Barta bounds for the 3dδ level of AlH¹³⁺ at R = 0.6

An electron in ℝ³ has H = −½Δ − 13/r_A − 1/r_B in atomic units, with A and B fixed 0.6 apart. With ξ = (r_A+r_B)/0.6 and η = (r_B−r_A)/0.6, 3dδ is ρ²e^(2iφ)f(ξ)g(η), in cylindrical ρ and φ, where f has no node and g has no node. We enclose its energy E without any integral.

Bounds are rounded outwards (lower ones down, upper ones up). Gaps come from the printed bounds.

The atomic ψ = ρ²e^(2iφ)exp(−(13/3)r_A) has Hψ/ψ = −169/18 − 1/r_B, which has no floor. With both cusps, ρ²e^(2iφ)exp(−(13/3)r_A − (1/3)r_B) has Hψ/ψ = −85/9 − (13/9)cos θ, where AB subtends θ at the electron, so −98/9 ≤ E ≤ −8.

For E = −(50/9)p², 2r_Ar_B(H−E) acts on fg as the sum of
X = −(ξ²−1)∂² − 6ξ∂ + p²(ξ²−1) − 8.4ξ and Y = −(1−η²)∂² + 6η∂ + p²(1−η²) − 7.2η.
X's lowest eigenvalue α and Y's lowest β grow with p and cancel at 3dδ, so α + β ≥ 0 at some p proves E ≥ −(50/9)p². By Barta's inequality they lie within the ranges of Xf/f and Yg/g for positive trial functions.

From below, take p = 1.378, t = (ξ−1)/(ξ+1) in [0,1), and f = (ξ+1)^(0.05) e^(−1.378ξ)h(t). Then Xf/f has the term (2.756×3.05 − 8.4)ξ ≥ 0.0058, and the rest is −0.2878 − 0.1025t − [t(1−t)²h″ + (3 − 7.412t − 1.1t²)h′]/h. Put h = exp(∫v dt) with v = 0.01. That makes the rest
−0.3178 − 0.0285t + 0.0112t² − 0.0001t³,
which runs from −0.3178 at t = 0 to −0.3352 at 1. Adding the ξ term's 0.0058, α ≥ −0.330.
Put g = exp(∫v dη) with v = 1.21 + 0.07η. Then Yg/g = 1.8989 − 7.2η − 1.8989η² − (1−η²)(1.5341 + 0.1694η + 0.0049η²) + 6η(1.21 + 0.07η)
= 0.3648 − 0.1094η + 0.0503η² + 0.1694η³ + 0.0049η⁴,
whose turning and end values are 0.3600 at η = −1, 0.4127 at −0.58, 0.3399 at 0.37 and 0.4800 at 1. So β ≥ 0.339, α + β ≥ 0.009, and E ≥ −(50/9)(1.378)² ≥ −10.550. Here and below, coefficients are shown rounded, but each step and value uses the exact ones.

From above, take p = 1.372, and f = (ξ+1)^(0.06) e^(−1.372ξ)h(t). Then Xf/f has the term (2.744×3.06 − 8.4)ξ ≤ −0.00336, and the rest is −0.3446 − 0.1236t − [t(1−t)²h″ + (3 − 7.368t − 1.12t²)h′]/h. Put h = exp(∫v dt) with v = 0.01. That makes the rest
−0.3746 − 0.0500t + 0.0114t² − 0.0001t³,
which runs from −0.3746 at t = 0 to −0.4134 at 1. Adding the ξ term's −0.00336, α ≤ −0.378.
Put g = exp(∫v dη) with v = 1.22 + 0.04η. Then Yg/g = 1.8824 − 7.2η − 1.8824η² − (1−η²)(1.5284 + 0.0976η + 0.0016η²) + 6η(1.22 + 0.04η)
= 0.3540 + 0.0224η − 0.1156η² + 0.0976η³ + 0.0016η⁴,
whose turning and end values are 0.1200 at η = −1, 0.3552 at 0.11, 0.3468 at 0.66 and 0.3600 at 1. So β ≤ 0.360, α + β ≤ −0.018, and E ≤ −(50/9)(1.372)² ≤ −10.457.

At p = 1.378, α's floor −0.330 becomes −0.39 without the coefficient 0.01. At p = 1.378, β's floor 0.339 becomes −6.78 without the coefficient 1.21 and −0.06 without the coefficient 0.07. Without (ξ+1)^(0.05), Xf/f would fall like −0.132ξ and give no bound.

Tuning p and the polynomials in the two exponents, of the listed degrees in t and η, gives these bounds on E. It starts from a fit to the finite-difference results below. The slack is how far the floors lie under α and β at the true p.
degrees | lower | upper | gap/(−E) | slack under α, β | time
0, 0 | −24.6 | −4.8 | 188% | 0.07, 8 | 4 ms
0, 1 | −10.90 | −10.42 | 4.6% | 0.07, 0.4 | 20 ms
1, 2 | −10.523 | −10.495 | 0.27% | 0.0002, 0.02 | 70 ms
1, 3 | −10.5078 | −10.5015 | 0.060% | 0.0002, 0.003 | 60 ms
2, 4 | −10.50525 | −10.50503 | 0.0021% | 4×10⁻⁶, 0.0001 | 80 ms
3, 6 | −10.5051153 | −10.5051147 | 5.7×10⁻⁶% | <10⁻⁶, <10⁻⁶ | 0.1 s

Finite differences, uncertified, give E ≈ −10.5051 and α = −β ≈ −0.3549. At degree 2, the best Yg/g touches its floor at −1.00 (weight 0.09) and 0.43 (weight 0.91), the weights being the Lagrange multipliers of the search for the highest floor. As a distribution these have ⟨η⟩ = 0.30 and ⟨η²⟩ = 0.26, against the true 0.32 and 0.21.